Free energy of the spin-½ Ising antiferromagnet in a tilted field on the stacked Lieb lattice at T = 2

The infinite stacked Lieb lattice has sites A, B and C in each cell (x,y,z). The bonds are A–A(0,0,1), A–B, A–B(−1,0,0), A–C, A–C(0,−1,0), B–B(0,0,1), C–C(0,0,1) and their translates, where a bare letter means cell 0. Each site has Pauli matrices X, Y, Z, and H is the sum of ZᵢZⱼ over bonds and −Xᵢ − 2 Zᵢ over sites. Bound f = −T ln tr e^(−H/T) per site.

Bounds are rounded outwards (lower ones down, upper ones up). Gaps and their scale Δ come from the printed numbers, and Δ is rounded up.

Cover the lattice with copies of a tile of N sites. The product of their Gibbs states gives Nf ≤ −T ln tr e^(−H_tile/T) + ⟨cut bonds⟩ (Gibbs–Bogoliubov). For a lower bound, put bonds related by H's symmetries in one class, and divide each coupling in the tile by the share of its class that the tiles keep. H is then the mean of that tiling's symmetric images, and as f is concave in H, Nf is at least the scaled tile's free energy.

The tile 1 = A, 2 = B, 3 = C has these levels.
−5.573, −3.656, −√5, −2.139, 0.648, √5, 2.268, 8.452
With them unrounded, the trace is e^(2.786) + e^(1.83) + e^(1.12) + e^(1.07) + e^(−0.32) + … ≈ 29.804, and the cut bonds add 1.1094, so f ≤ −1.8932. It lacks a class of bond, and so gives no lower bound.

These are the bounds from the most compact tiles found, with times that leave out that search.
N | bonds kept | f ≥ | f ≤ | time
3 | 2 of 7 | – | −1.8932 | <0.01 s
6 | 7 of 14 | −2.8082 | −2.1034 | 0.01 s
9 | 12 of 21 | −2.7922 | −2.1507 | 0.4 s

Now order the sites by z, then y, then x, then letter. Give each a shield, a few earlier sites, and let h be its bonds to earlier sites plus its field. By strong subadditivity, f is at least the mean over sites of ⟨h⟩ − T[S(site and shield) − S(shield)]. Each term alone is at least −T ln λmax(R), where R is e^(−h/T) traced over the site.
A has the earlier neighbours B(−1,0,0), C(0,−1,0), A(0,0,−1), and R has eigenvalues 2.521 (×4), 5.066 (×3), 12.88. Its shield then grows by C(0,0,−1).
B has the earlier neighbours A, B(0,0,−1), and R has eigenvalues 2.255, 3.386 (×2), 7.985. Its shield then grows by C(1,−1,0), A(1,0,−1).
C has the earlier neighbours A, C(0,0,−1), and R has eigenvalues 2.255, 3.386 (×2), 7.985. Its shield then grows by A(0,1,−1), B(0,1,−1).
So −(2/3) ln(12.88 × 7.985 × 7.985) gives f ≥ −4.48. The Markov entropy decomposition instead minimizes that mean over density matrices that agree wherever their images under H's symmetries overlap, with shields grown to k sites. Its gap to the best tiling's f ≤ −2.1507 is given relative to Δ = 1.22, the most that the best lower bound lets f lie below −T ln 2.
k | unknown averages | f ≥ | gap/Δ | time
2 | 102 | −2.7456 | 49% | 0.2 s
3 | 237 | −2.6230 | 39% | 0.5 s
4 | 1129 | −2.5970 | 37% | 8 s

These are some uncertified averages in the density matrices that attain those bounds.
average | k = 2 | k = 3 | k = 4
⟨ZZ⟩ on A, A(0,0,1) | −0.691 | −0.769 | −0.793
⟨ZZ⟩ on A, B | −0.671 | −0.705 | −0.714
⟨ZZ⟩ on B, B(0,0,1) | −0.652 | −0.589 | −0.595
⟨X⟩ on A | 0.202 | 0.227 | 0.218
⟨Z⟩ on A | 0.111 | 0.035 | 0.037
⟨X⟩ on B | 0.268 | 0.292 | 0.295
⟨Z⟩ on B | 0.133 | 0.164 | 0.160
⟨ZZ⟩ on B(−1,0,0), C(0,−1,0) | 0.920 | 0.671 | 0.643
⟨ZZ⟩ on B(−1,0,0), A(0,0,−1) | 0.939 | 0.733 | 0.719

With translations as the only lattice symmetry, k = 3 gives −2.6719. For comparison, the high-temperature series −T ln 2 − (11/3)T⁻¹ + (28/3)T⁻² − (617/18)T⁻³ is no bound. It is set beside the bounds on f here.
T | k = 3 ≥ | tiles ≤ | series
8 | −5.930 | −5.839 | −5.925
4 | −3.481 | −3.257 | −3.642
2 | −2.623 | −2.150 | −5.171
1 | −2.481 | −1.849 | −29.304
1/2 | −2.474 | −1.912 | −244.569